The order of the low levels of He₂H³⁺ (line with spacings R and 5R/4, R = 1.25 bohr)

Two electrons move in the continuum around fixed nuclei: H, He(1) and He(2) lie on a line in that order, with spacings R and 5R/4, where R = 1.25. In atomic units Ĥ = h₁ + h₂ + 1/r₁₂, with h = −∇²/2 − 1/r_H − 2/r_He(1) − 2/r_He(2). Energies omit the nuclear repulsion, 2/1.25 + 4/1.5625 + 2/2.8125 ≈ 4.871. The point group is C∞v, of whose rotations about the z axis only multiples of 45° are used to sort the states. Levels are numbered 1¹Σ⁺, 2¹Σ⁺, … in each sector. How much of their order can be proved?

Bounds are rounded outwards (lower ones down, upper ones up). Gaps come from the printed numbers.

The states of h below −0.553 are counted by the eigenvalues above 1 of its Birman–Schwinger kernel. Expanding that in 1950 Sturmians, with a bound on the rest, shows that eigenvalue number 32 is at most 0.977, so there are only 31: 11×σ + 6×π + 3×δ + φ. Gaussian orbitals |i⟩ approximate those, and 5×σ + 3×π + δ more allow for correlation. Bounds on their residuals prove h ≥ Σ eᵢ|i⟩⟨i| − 0.553(1 − P), where P projects on all 44. These are the main ones used below, with their radius about the centre of charge, their mean inverse distance from each kind of centre (which shows where they sit) and their e:

orbital | √⟨r²⟩ | ⟨1/r_H⟩ | ⟨1/r_He(1)⟩ | ⟨1/r_He(2)⟩ | e
1σ | 0.959 | 0.69 | 1.76 | 0.97 | −4.184
2σ | 1.35 | 0.57 | 1.02 | 1.72 | −3.388
3σ | 1.92 | 1.23 | 0.87 | 0.51 | −2.104
1π | 1.72 | 0.50 | 0.72 | 0.60 | −1.991
4σ | 2.3 | 0.44 | 0.58 | 0.59 | −1.566
5σ | 2.9 | 0.34 | 0.48 | 0.61 | −1.349

Without repulsion a configuration has its bare energy, the sum of its e. A state with an electron outside P is only known to lie above −4.184 − 0.553 = −4.737, a ceiling on every bound from these orbitals. Bazley's projection restores part of the repulsion: by Cauchy–Schwarz, 1/r₁₂ is at least the operator that is (Q r₁₂ Q)⁻¹ on a set Q of configurations and 0 elsewhere, so that replacement lowers every level. Here Q holds all 1936 products, and the true Ĥ in the same space gives upper bounds (29 s). Each gap is relative to the level's distance below the one-electron ion at −4.182.

level | leading configuration (uncertified) | its bare energy | lower | upper | gap
1¹Σ⁺ | (1σ)² 91% | −4.184 − 4.184 = −8.368 | −7.441 | −7.401 | 1.2%
1³Σ⁺ | 1σ 2σ 99% | −4.184 − 3.388 = −7.572 | −6.983 | −6.973 | 0.36%
2¹Σ⁺ | 1σ 2σ 88% | −4.184 − 3.388 = −7.572 | −6.580 | −6.513 | 2.9%
3¹Σ⁺ | (2σ)² 75% | −3.388 − 3.388 = −6.776 | −5.900 | −5.845 | 3.3%
2³Σ⁺ | 1σ 3σ 96% | −4.184 − 2.104 = −6.288 | −5.741 | −5.731 | 0.65%
1³Π | 1σ 1π 97% | −4.184 − 1.991 = −6.175 | −5.609 | −5.598 | 0.78%
4¹Σ⁺ | 1σ 3σ 76% | −4.184 − 2.104 = −6.288 | −5.597 | −5.550 | 3.4%
1¹Π | 1σ 1π 93% | −4.184 − 1.991 = −6.175 | −5.532 | −5.510 | 1.7%
3³Σ⁺ | 1σ 4σ 92% | −4.184 − 1.566 = −5.750 | −5.293 | −5.283 | 0.91%
5¹Σ⁺ | 1σ 4σ 81% | −4.184 − 1.566 = −5.750 | −5.261 | −5.239 | 2.1%
4³Σ⁺ | 1σ 5σ 90% | −4.184 − 1.349 = −5.533 | −5.140 | −5.129 | 1.2%

The same calculation puts every other level at −5.120 or above, so exactly 5·1 + 1·2 + 4·3 + 1·6 = 25 states lie lower, counting each level's spin and spatial degeneracy. The proved order is 1¹Σ⁺ < 1³Σ⁺ < 2¹Σ⁺ < 3¹Σ⁺ < 2³Σ⁺ < 1³Π < 4¹Σ⁺ < 1¹Π < 3³Σ⁺ < 5¹Σ⁺ < 4³Σ⁺. Repulsion puts 1³Π below 4¹Σ⁺, although 1σ 1π starts 0.113 above 1σ 3σ.

Separate Temple–Lehmann bounds with correlated Gaussians narrow 1¹Σ⁺ to [−7.4050109, −7.4049604], 1³Σ⁺ to [−6.9737516, −6.9737272], 2¹Σ⁺ to [−6.52014, −6.51977] and 1³Π to [−5.600341, −5.599772].

Where one configuration makes up at least half of both a triplet and a singlet of the same symmetry, the best of these enclosures test Hund's rule. The means are those of the pure configuration in each spin:

configuration | levels | ⟨r₁₂⟩ | ⟨1/r₁₂⟩ | singlet − triplet | lower level
1σ 2σ | 1³Σ⁺, 2¹Σ⁺ | 1.84, 1.20 | 0.612, 1.15 | [0.4535872, 0.4539816] | triplet
1σ 3σ | 2³Σ⁺, 4¹Σ⁺ | 2.00, 1.89 | 0.589, 0.777 | [0.134, 0.191] | triplet
1σ 1π | 1³Π, 1¹Π | 1.93, 1.73 | 0.607, 0.747 | [0.067772, 0.090341] | triplet
1σ 4σ | 3³Σ⁺, 5¹Σ⁺ | 2.34, 2.31 | 0.496, 0.559 | [0.022, 0.054] | triplet